Is there a gap in a qutrit chain with the moves 01 ↔ 10 and 11 ↔ 12?

Each site of an infinite chain has the states |0⟩, |1⟩, |2⟩, and H = Σhᵢ, where hᵢ acts on 2 consecutive sites as P₁ + 2P₂ + P₃, with orthogonal projectors on
P₁: |01⟩ − |10⟩
P₂: |11⟩ + 2|12⟩
P₃: |02⟩
Bound Δ, the infimum of the positive spectrum over all finite defects and domain walls between zero-energy states.

Lower bounds on the levels εₘ are rounded down.

The moves conserve the count N(1) + N(2). Up to period 3, the repeating patterns on which no term acts are 0 and 2.

On 3 sites, h₁+h₂ splits the strings on which it acts into connected classes:
001 010 100: [[1,−1,0], [−1,2,−1], [0,−1,1]]/2, eigenvalues 0, 1/2, 3/2
002 (and 4 more with this spectrum): 1
011 012 101 102 110 120: [[9,8,−5,0,0,0], [8,21,0,−5,0,0], [−5,0,10,0,−5,0], [0,−5,0,15,0,0], [0,0,−5,0,9,8], [0,0,0,0,8,16]]/10, characteristic polynomial 200x⁶ − 1600x⁵ + 4810x⁴ − 6700x³ + 4235x² − 940x + 16, eigenvalues 0.0185, 0.414, 1.18, 1.49, …
111 112 121 122: [[4,4,4,0], [4,10,0,4], [4,0,8,0], [0,4,0,8]]/5, characteristic polynomial x(x − 2)(5x² − 20x + 16), eigenvalues 0, (10 − 2√5)/5, 2, (10 + 2√5)/5
201 210: [[1,−1], [−1,1]]/2, eigenvalues 0, 1
211 212: [[2,4], [4,8]]/5, eigenvalues 0, 2

Lower bounds. Let εₘ be the least nonzero level of m consecutive terms with open ends. Terms more than 1 apart commute, so their products are ≥ 0, and ‖h‖ ≤ 2. Squaring the block and adding its translates, as Knabe did, then gives Δ ≥ (mεₘ − 2)/(m − 1), which no length below makes positive. A semidefinite program also looks for a γ for which H² − γH splits into positive m-term pieces and positive distant products, so Δ ≥ γ.
m | largest matrix | εₘ ≥ | in the class of | unknowns in the program | γ | seconds
2 | 6 | 0.0185 | 011 | 3 | fails (≈ −0.61) | 0.1
3 | 16 | 0.0185 | 2011 | 37 | fails (≈ −0.050) | 0.04
4 | 40 | 0.0185 | 00011 | 300 | fails (≈ −0.0013) | 0.2
5 | 120 | 0.0166 | 000011 | – | not run | 0.05
6 | 336 | 0.0149 | 0000011 | – | not run | 0.3

Upper bounds. H maps a finite defect in such patterns only to other shapes and positions of it, and any positive level among these is at least Δ (z is the Bloch phase per step, tried at ±1). A search of hundreds of defects for low levels gave these examples:
- …000 222… cannot move. On it H = 1.
- …000 1 000… only hops, in steps of 1. On it 2H = 2 − z − z⁻¹. Its rank is 0 at z = 1 but 1 at z = −1. So a band rises continuously from zero, as about 0.50 times the squared change in wave number.

Hence Δ = 0, and no block of any length could give a positive bound.